Is there a complete gap above band 4 of a square lattice with plane group p4gm?

An atom in the infinite continuum has H = −∇² + V with

V = −8 cos x cos y + 4 (cos 2x + cos 2y) + 3 (sin 3x sin 2y − sin 2x sin 3y).

Lengths are in units of a/2π and energies of (2πħ/a)²/2m, for a square of side a. Reciprocal vectors G = (h, j) have integer entries, and |G|² = h² + j². Bound Δ = min E₅(k) − max E₄(k), over the whole Brillouin zone of the primitive cell.

Bounds are rounded outwards (lower ones down, upper ones up), and squared distances are rounded up. Percentages and bounds on Δ come from the printed numbers, unless marked “before rounding” or “by slope”.

Term by term V ≥ −(8×1 + 4×2 + 3×2) = −22, and subdividing the cell proves V ≥ v = −9.07. Treated as separate oscillators (uncertified), the wells give Δ ≈ 2.2.

well at (in units of π) | per primitive cell | V | curvatures κ | quanta √(2κ) | lowest level
(0.55, 0.45) | 4 | −9.06 | 2.32, 49.4 | 2.15, 9.94 | −3.02

Symmetry and time reversal leave 1/8 of the zone, a triangle with corners Γ = (0, 0), X = (1/2, 0) and M = (1/2, 1/2), where |k|² ≤ 1/2. Plane waves up to a cutoff give upper bounds. On the rest H(k) ≥ d(G) = (|G| − |k|max)² − 9.07. If every d exceeds −1.1, subtracting Σ V|G⟩⟨G|V/(d + 1.1) over them (Schur) gives a lower matrix, whose levels below −1.1 are lower bounds at every k. Where a coarse search puts the edges, the two matrices give:

G² up to | waves | least d | E₄ at Γ | E₅ at Γ
2 | 9 | (√4 − 0.707)² − 9.07 ≈ −7.4 | ≤ −0.99, no lower bound | ≤ −0.99, no lower bound
5 | 21 | (√8 − 0.707)² − 9.07 ≈ −4.6 | ≤ −2.14, no lower bound | ≤ −0.99, no lower bound
13 | 45 | (√16 − 0.707)² − 9.07 ≈ 1.8 | [−3.92, −3.19] | [−2.05, −1.65]
29 | 97 | (√32 − 0.707)² − 9.07 ≈ 15.4 | [−3.373, −3.354] | [−1.775, −1.759]
53 | 177 | (√58 − 0.707)² − 9.07 ≈ 38.7 | [−3.36428, −3.36370] | [−1.76759, −1.76726]
90 | 293 | (√97 − 0.707)² − 9.07 ≈ 74.5 | [−3.36408, −3.36406] | [−1.76748, −1.76747]

With 293 waves, the symmetry points and corners show that Δ ≤ −1.76 + 3.37 = 1.61:

k | levels for V = 0 | lower bands, roughly | E₄ | E₅
Γ | 0, 1 (×4) | −3.7, −3.5, −3.5 | [−3.37, −3.36] | [−1.77, −1.76]
X | 1/4 (×2), 5/4 (×4) | −3.6, −3.6, −3.5 | [−3.46, −3.45] | [−1.40, −1.39]
M | 1/2 (×4), 5/2 (×8) | −3.6, −3.6, −3.5 | [−3.54, −3.53] | [−1.17, −1.16]

In between, use that H(k) − |k|² is affine in k. Cut the domain into six cells and freeze the four lowest states of each centre. Their top Ritz value is at least E₄ and convex in k, so the corners prove E₄ ≤ −3.35:

corners | top Ritz value there
Γ, (1/8, 0), (1/16, 1/16) | −3.35, −3.36, −3.36
(1/16, 1/16), (1/8, 0), (1/8, 1/8) | −3.36, −3.36, −3.37
(1/8, 0), (1/4, 0), (1/8, 1/8) | −3.36, −3.37, −3.36
(1/8, 1/8), (1/4, 0), (1/4, 1/4) | −3.36, −3.36, −3.39
(1/4, 0), X, (1/4, 1/4) | −3.37, −3.41, −3.37
(1/4, 1/4), X, M | −3.38, −3.35, −3.45

For E₅, cut the domain afresh, and in each cell add to the lower matrix a large multiple of the projector on the centre's four lowest states. That has rank four, so the least eigenvalue μ is still at most E₅. For any point c, μ − |k − c|² is concave in k, so its least value at the corners bounds the whole cell. With rounded entries this gives E₅ ≥ −1.78:

corners | μ there | c | squared distance to c | least difference
Γ, (1/8, 0), (1/16, 1/16) | −1.78, −1.75, −1.76 | Γ | 0, 0.02, 0.01 | −1.78
(1/16, 1/16), (1/8, 0), (1/8, 1/8) | −1.76, −1.75, −1.72 | (1/16, 1/16) | 0, 0.01, 0.01 | −1.76
(1/8, 0), (1/4, 0), (1/8, 1/8) | −1.75, −1.68, −1.73 | (1/8, 0) | 0, 0.02, 0.02 | −1.75
(1/8, 1/8), (1/4, 0), (1/4, 1/4) | −1.73, −1.69, −1.58 | (1/8, 1/8) | 0, 0.04, 0.04 | −1.73
(1/4, 0), X, (1/4, 1/4) | −1.68, −1.42, −1.60 | (1/4, 0) | 0, 0.07, 0.07 | −1.68
(1/4, 1/4), X, M | −1.59, −1.47, −1.23 | (1/4, 1/4) | 0, 0.13, 0.13 | −1.60

Conversely, E₄ ≥ −3.3640758 at Γ and E₅ ≤ −1.7674767 there too, so Δ ≤ 1.5965991. The slack is the distance to that, as a share of its size. Now bisect the worst cell repeatedly, each half keeping its parent's bound if that is better. Here the corner values and distances aren't rounded. For comparison, the last column uses only that √(E + 9.07) has slope at most 1 in k, with at least as many cells.

cells | max E₄ ≤ | min E₅ ≥ | Δ ≥ | slack | time | Δ ≥, by slope
1 + 1 | −3.17 | −1.88 | 1.29 | 19% | 62 ms | −1.94
6 + 6 | −3.353 | −1.772 | 1.581 | 0.98% | 0.4 s | 0.07
24 + 24 | −3.3640675 | −1.7674786 | 1.5965889 | 0.00064% | 1.7 s | 0.90

So 1.5965889 ≤ Δ ≤ 1.5965991, and the gap is complete. Before rounding, the cutoff's uncertainty in the two levels behind the upper bound makes up nearly all of this interval. Discarding the cells whose bounds rule them out puts the maximum within 0.016 of Γ and the minimum within 0.002 of Γ, up to symmetry. The oscillator estimate is about 1.4 times the gap.

The same proof at other depths gives:

V scaled by | max E₄ | min E₅ | Δ
0.25 | [0.72, 0.73] | [0.72, 0.73] | [−0.01, 0.01]
0.5 | [−0.44, −0.43] | [−0.18, −0.17] | [0.25, 0.27]
0.75 | [−1.86, −1.85] | [−0.92, −0.91] | [0.93, 0.95]
1 | [−3.3640758, −3.3640675] | [−1.7674786, −1.7674767] | [1.5965889, 1.5965991]